The lowest energy per electron in the attractive Hubbard model on the kagome lattice

Spin-½ electrons move on an infinite two-dimensional lattice with sites A, B and C in each cell. Each cell's bonds, with the far end's cell offset in brackets, are A–B, A–C, B–C, B–A(1,0), C–A(0,1), B–C(1,−1). Each site has four bonds.

  H = −Σ_bonds t T_ij + Σ_sites U d_i,

with T_ij = Σ_σ (c†_iσ c_jσ + h.c.), n_i = n_i↑ + n_i↓ and d_i = n_i↑ n_i↓. Here t = 1 and U = −4. What is the least x = x_c for which H + xN ≥ 0 at every electron number N? Then −x_c is the infimum of the energy per electron.

Bounds are rounded outwards (lower ones down, upper ones up), and Lanczos's values of Δ up. Percentages come from the printed bounds.

A lower bound on x_c. A pair of energy Δ shows that x_c ≥ −Δ/2. At wave vector k the one-electron levels solve ε³ − (6 + 2 cos k₁ + 2 cos k₂ + 2 cos(k₁ − k₂))ε + 4 + 4 cos k₁ + 4 cos k₂ + 4 cos(k₁ − k₂) = 0. Apply c†_A↑ c†_A↓ + c†_B↑ c†_B↓ + c†_C↑ c†_C↓, summed over the cells R with phase exp(ik·R) at k = (0, 0), to the empty lattice. Lanczos's recursion from this state has the diagonal elements −4, −2, −2, −2.8, −722/385 and squared couplings 16, 8, 10, 6.16. Two vectors give Δ = −3 − √(1 + 16) ≤ −7.1231, and further ones −7.7115, −7.9858 and −8.0718.
A larger basis has every configuration, up to translation, that H reaches in a few steps from a pair within one site. With 135 of them, the lowest Δ is about −8.084 at k = (0, 0), −7.758 at (0, π/2), −7.118 at (0, π), −7.654 at (π/3, −π/3), −6.695 at (2π/3, −2π/3), −7.525 at (2π/3, 2π/3) and −7.182 at (π, π/2). At k = (0, 0) the proved bounds are:
steps | configurations | x_c is at least
1 | 15 | 3.5615
2 | 39 | 3.8557
3 | 81 | 3.9976
4 | 135 | 4.0418
6 | 285 | 4.0764
9 | 603 | 4.0873
11 | 885 | 4.0889
One electron at k = (0, 0) has energy at most −4.0000, so x_c ≥ 4, which is no better.

An upper bound. Spread the terms of one cell of H + xN over equivalent places in a cluster operator h. The whole is then a positive sum of symmetric copies of h, so if the empty state is lowest in each, it is an exact ground state. The table has the least x for which this was proved, with each type of term's total shared equally and with the shares optimized. All sites are equivalent. Sites are named by position, so B10 is site B of cell (1,0).
row | sites | bonds | equal weights | optimized | excess over 4.0889 | seconds
(a) | A00 B00 | 1 | 5.124 | 5.124 | 25% | <0.1
(b) | A00 B00 C00 | 3 | 4.829 | 4.829 | 18% | <0.1
(c) | A00 B00 C00 A01 | 4 | 5.093 | 4.667 | 14% | <0.1
(d) | A01 B01 C01 C10 A11 | 6 | 4.924 | 4.562 | 12% | 0.1
(e) | A01 B01 C01 A02 C10 A11 | 7 | 5.123 | 4.498 | 10% | 0.4
(f) | A01 B01 C01 A10 B10 C10 A11 | 9 | 4.936 | 4.446 | 8.7% | 0.8

Row (a), with sites numbered from 1 as listed, has bonds 12. At x = 5.13, take
  h = −6 T_12 − 12(d_1 + d_2)/2 + 15.39(n_1 + n_2)/2.
With 1, 2, … electrons the lowest levels are all positive: about 1.70, 0.02, 11.09, 18.78. So x_c ≤ 5.13. The table's 5.124 has a separate certificate, not shown, with less rounded coefficients.

Row (b) has bonds 12 13 23. At x = 4.83, take
  h = −6(T_12 + T_13 + T_23)/3 − 12(d_1 + d_2 + d_3)/3 + 14.49(n_1 + n_2 + n_3)/3.
The levels are all positive: about 0.83, 0.003, 5.45, 8.39, 14.15, 16.98. So x_c ≤ 4.83. The table's 4.829 has a separate certificate.

Row (d) has bonds 12 13 23 24 25 45. At x = 4.57, take
  h = −6(T_12 + T_23 + T_24 + T_25)/4 − 4.316(d_1 + d_3 + d_4 + d_5)/4 − 7.684 d_2 + 6.021(n_1 + n_3 + n_4 + n_5)/4 + 7.689 n_2.
The levels are all positive: about 0.29, 0.01, 1.25, 1.77, 3.04, 3.56, 4.88, 5.36, 12.20, 15.42. So x_c ≤ 4.57. The table's 4.562 has a separate certificate.

Row (e) has bonds 12 13 23 25 26 34 56. At x = 4.5, take
  h = −1.25 T_12 − 0.296 T_13 − 1.601 T_23 − 2.552(T_25 + T_26)/2 − 0.306 T_34 + 0.005 T_56 − 1.374 d_1 − 6.678 d_2 − 2.231 d_3 + 0.256 d_4 − 1.973(d_5 + d_6)/2 + 1.647 n_1 + 6.712 n_2 + 2.498 n_3 + 0.067 n_4 + 2.576(n_5 + n_6)/2.
The levels are all positive: about 0.0009, 0.003, 0.10, 0.39, 1.41, 1.88, 2.99, 3.45, 5.33, 6.11, 12.19, 15.00. So x_c ≤ 4.5. The table's 4.498 has a separate certificate.

Row (f) is best, and equal weights reach only 4.829. Result: 4.0889 ≤ x_c ≤ 4.446. So no larger complex can lie more than 0.3571 per electron below the best of the trial states. The upper bound comes from row (f), by a separate certificate that is not shown.